Exactly solvable pieces for the spin-3/2 Heisenberg model on the stacked deltoidal trihexagonal lattice, J = (1/2, 3/4, 1, −1, 1)

Spins 3/2 sit on the infinite stacked deltoidal trihexagonal lattice (identical layers directly above each other). Its 3D cell has six sites (A, B1 to B3, C1, C2), and B1(−1,1,0) is B1 shifted by (−1,1,0) cells. Each cell's 18 bonds form five symmetry classes:
class 1, J₁ = 1/2: A–B1, A–B1(−1,1,0), A–B2, A–B2(−1,0,0), A–B3, A–B3(0,1,0) (in a layer, making sheets)
class 2, J₂ = 3/4: B1–C1, B1–C2, B2–C1(0,1,0), B2–C2, B3–C1, B3–C2(−1,0,0) (in a layer, making sheets)
class 3, J₃ = 1: B1–B1(0,0,1), B2–B2(0,0,1), B3–B3(0,0,1) (between layers, making chains)
class 4, J₄ = −1: A–A(0,0,1) (between layers, making chains)
class 5, J₅ = 1: C1–C1(0,0,1), C2–C2(0,0,1) (between layers, making chains)
H = Σ J Sᵢ·Sⱼ counts each bond once, with ħ = 1. Bound the ground-state energy per site, e.

Decimal bounds are rounded outwards (lower ones down, upper ones up). Gaps and percentages come from the printed numbers.

Let cₖ be the mean of ⟨S·S⟩ over class k. The classes have 1, 1, 1/2, 1/6 and 1/3 bonds per site, so e = (1/2)c₁ + (3/4)c₂ + (1/2)c₃ − (1/6)c₄ + (1/3)c₅. An operator inequality on a small piece, averaged over its symmetry copies, constrains c₁, c₂, c₃, c₄ and c₅ in any state. Minimizing e under such constraints gives a lower bound. A piece's sites are numbered as listed, and a sum of spins shares its letter with its quantum number.

Single bonds allow −15/4 ≤ c₁, c₂, c₃, c₄, c₅ ≤ 9/4, so e ≥ −131/16, with the optimum c = (−15/4, −15/4, −15/4, 9/4, −15/4).

Stars.
(a) On the four-arm star {B1, A, B1(0,0,1), B1(0,0,−1), A(1,−1,0)}, K = S₂+S₃+S₄+S₅ and T = S₁+K give S₁·K = (1/2)T(T+1) − (1/2)K(K+1) − 15/8, with minimum −21/2 at (K, T) = (6, 9/2) (next −9 at (5, 7/2), then −15/2 at (4, 5/2)). Its bonds 1–2, 1–5 (class 1) and 1–3, 1–4 (class 3) give 2c₁ + 2c₃ ≥ −21/2, which the last optimum's −15 violates.
(b) On the five-arm star {C1, B1, B3, B2(0,−1,0), C1(0,0,1), C1(0,0,−1)}, K = S₂+…+S₆ and T = S₁+K give S₁·K = (1/2)T(T+1) − (1/2)K(K+1) − 15/8, with minimum −51/4 at (K, T) = (15/2, 6) (next −45/4 at (13/2, 5), then −39/4 at (11/2, 4)). Its bonds 1–2, 1–3, 1–4 (class 2) and 1–5, 1–6 (class 5) give 3c₂ + 2c₅ ≥ −51/4, which the last optimum's −75/4 violates.
(c) On the six-arm star {B1, A, C1, C2, B1(0,0,1), B1(0,0,−1), A(1,−1,0)}, K = S₂+…+S₇ and T = S₁+K give S₁·K = (1/2)T(T+1) − (1/2)K(K+1) − 15/8, with minimum −15 at (K, T) = (9, 15/2) (next −27/2 at (8, 13/2), then −12 at (7, 11/2)). Its bonds 1–2, 1–7 (class 1), 1–3, 1–4 (class 2) and 1–5, 1–6 (class 3) give 2c₁ + 2c₂ + 2c₃ ≥ −15, which the last optimum's −45/2 violates.
By c₄ ≤ 9/4, (a), (b) and (c), e = (1/6)(−c₄) + (1/8)(2c₁ + 2c₃) + (1/6)(3c₂ + 2c₅) + (1/8)(2c₁ + 2c₂ + 2c₃) ≥ −3/8 − 21/16 − 17/8 − 15/8 = −91/16, now at c = (−5/2, −9/4, −11/4, 9/4, −3).

Complete multipartite pieces.
(d) On the square {A, C1, B1, B3} (opposite corners first), K = S₁+S₂, L = S₃+S₄ and T = K+L give K·L = (1/2)T(T+1) − (1/2)L(L+1) − (1/2)K(K+1), with minimum −12 at (K, L, T) = (3, 3, 0) (next −11 at (3, 3, 1)). Its bonds 1–3, 1–4 (class 1) and 2–3, 2–4 (class 2) give 2c₁ + 2c₂ ≥ −12, which the last optimum's −19/2 satisfies.
They gain nothing, as c = (−5/2, −9/4, −11/4, 9/4, −3) still satisfies all 3 inequalities kept for these pieces. The others are 2c₁ + c₃ + c₄ ≥ −12, from equal weights on the square {A, B1(0,0,1), B1, A(0,0,1)} (opposite corners first); and 2c₂ + c₃ + c₅ ≥ −12, from equal weights on the square {B1, C1(0,0,1), C1, B1(0,0,1)} (opposite corners first).

Trial states give upper bounds.
Put B1, B2 and B3 down and A, C1 and C2 up, reversing with each step along the third axis. Then 6 of 6, 6 of 6, 3 of 3, 1 of 1 and 2 of 2 bonds are antiparallel, so c = (−9/4, −9/4, −9/4, −9/4, −9/4) and e ≤ −69/16 = −4.3125.
On each antiparallel bond of class 1, 2, 3 or 5, with i up and j down, now apply exp(−2iθ SˣᵢSʸⱼ), and write s = sin θ, u = cos θ. These gates commute, and a partner of spin S shortens a site's mean spin by u^(2S). Summing 2S over a site's partners gives m = 18 (A, B1, B2, B3) and 15 (C1, C2). With g = uᵐ⁻¹, a gated bond's ⟨S·S⟩ is multiplied by gᵢgⱼ + s(gᵢ + gⱼ), and any other's by u^(2S) for each partner that its ends don't share:
  c₁ = −(9/4)u³⁴ − (9/2)su¹⁷
  c₂ = −(9/4)u³¹ − (9/4)su¹⁴ − (9/4)su¹⁷
  c₃ = −(9/4)u³⁴ − (9/2)su¹⁷
  c₄ = −(9/4)u³⁶
  c₅ = −(9/4)u²⁸ − (9/2)su¹⁴
At s = 0.07, c ≈ (−2.3719, −2.3883, −2.3719, −2.0596, −2.4048) and e ≤ −4.6214.

Each row keeps the pieces above it, except in the last column. Gaps run from the exact fractions above to the −4.6214 of the gated state, relative to its magnitude.
pieces added | inequalities kept for these pieces (the strongest for each left side) | e ≥ | gap | e ≥ from these and single bonds
single bonds | 10 | −8.1875 | 77% | −8.1875
stars | 27 | −5.6875 | 23% | −5.6875
complete multipartite pieces | 3 | −5.6875 | 23% | −7.0625
The last column also rests on:
  for complete multipartite pieces, e = (3/8)c₃ + (1/6)(−c₄) + (5/24)c₅ + (1/4)(2c₁ + 2c₂) + (1/8)(2c₂ + c₃ + c₅) ≥ −45/32 − 3/8 − 25/32 − 3 − 3/2 = −113/16
Of the inequalities kept in all rows together, 24 aren't printed above, as no bound in the table needs them.

So −5.6875 ≤ e ≤ −4.6214. The gated state leaves slack 4.3096 in c₄ ≤ 9/4, 1.0124 in (a), 0.7755 in (b) and 0.7358 in (c). Multiplied by 1/6, 1/8, 1/6 and 1/8, that is 67%, 12%, 12% and 9% of the gap of 1.0661. With e ≤ −4.6214, single bonds and the lettered inequalities force c₁ ≤ 1.383; c₂ ≤ −0.495; c₃ ≤ 0.633; c₅ ≤ 1.324.

Varying J₂ alone also uses:
  2c₅ ≥ −6, from equal weights on the two-arm star {C1, C1(0,0,1), C1(0,0,−1)}
  3c₂ ≥ −33/4, from equal weights on the three-arm star {C1, B1, B3, B2(0,−1,0)}
The bound is then a broken line:
J₂ | optimal c | e ≥
0 to 1 | (−5/2, −9/4, −11/4, 9/4, −3) | −4 − (9/4)J₂
1 to 2 | (−9/4, −11/4, −5/2, 9/4, −9/4) | −7/2 − (11/4)J₂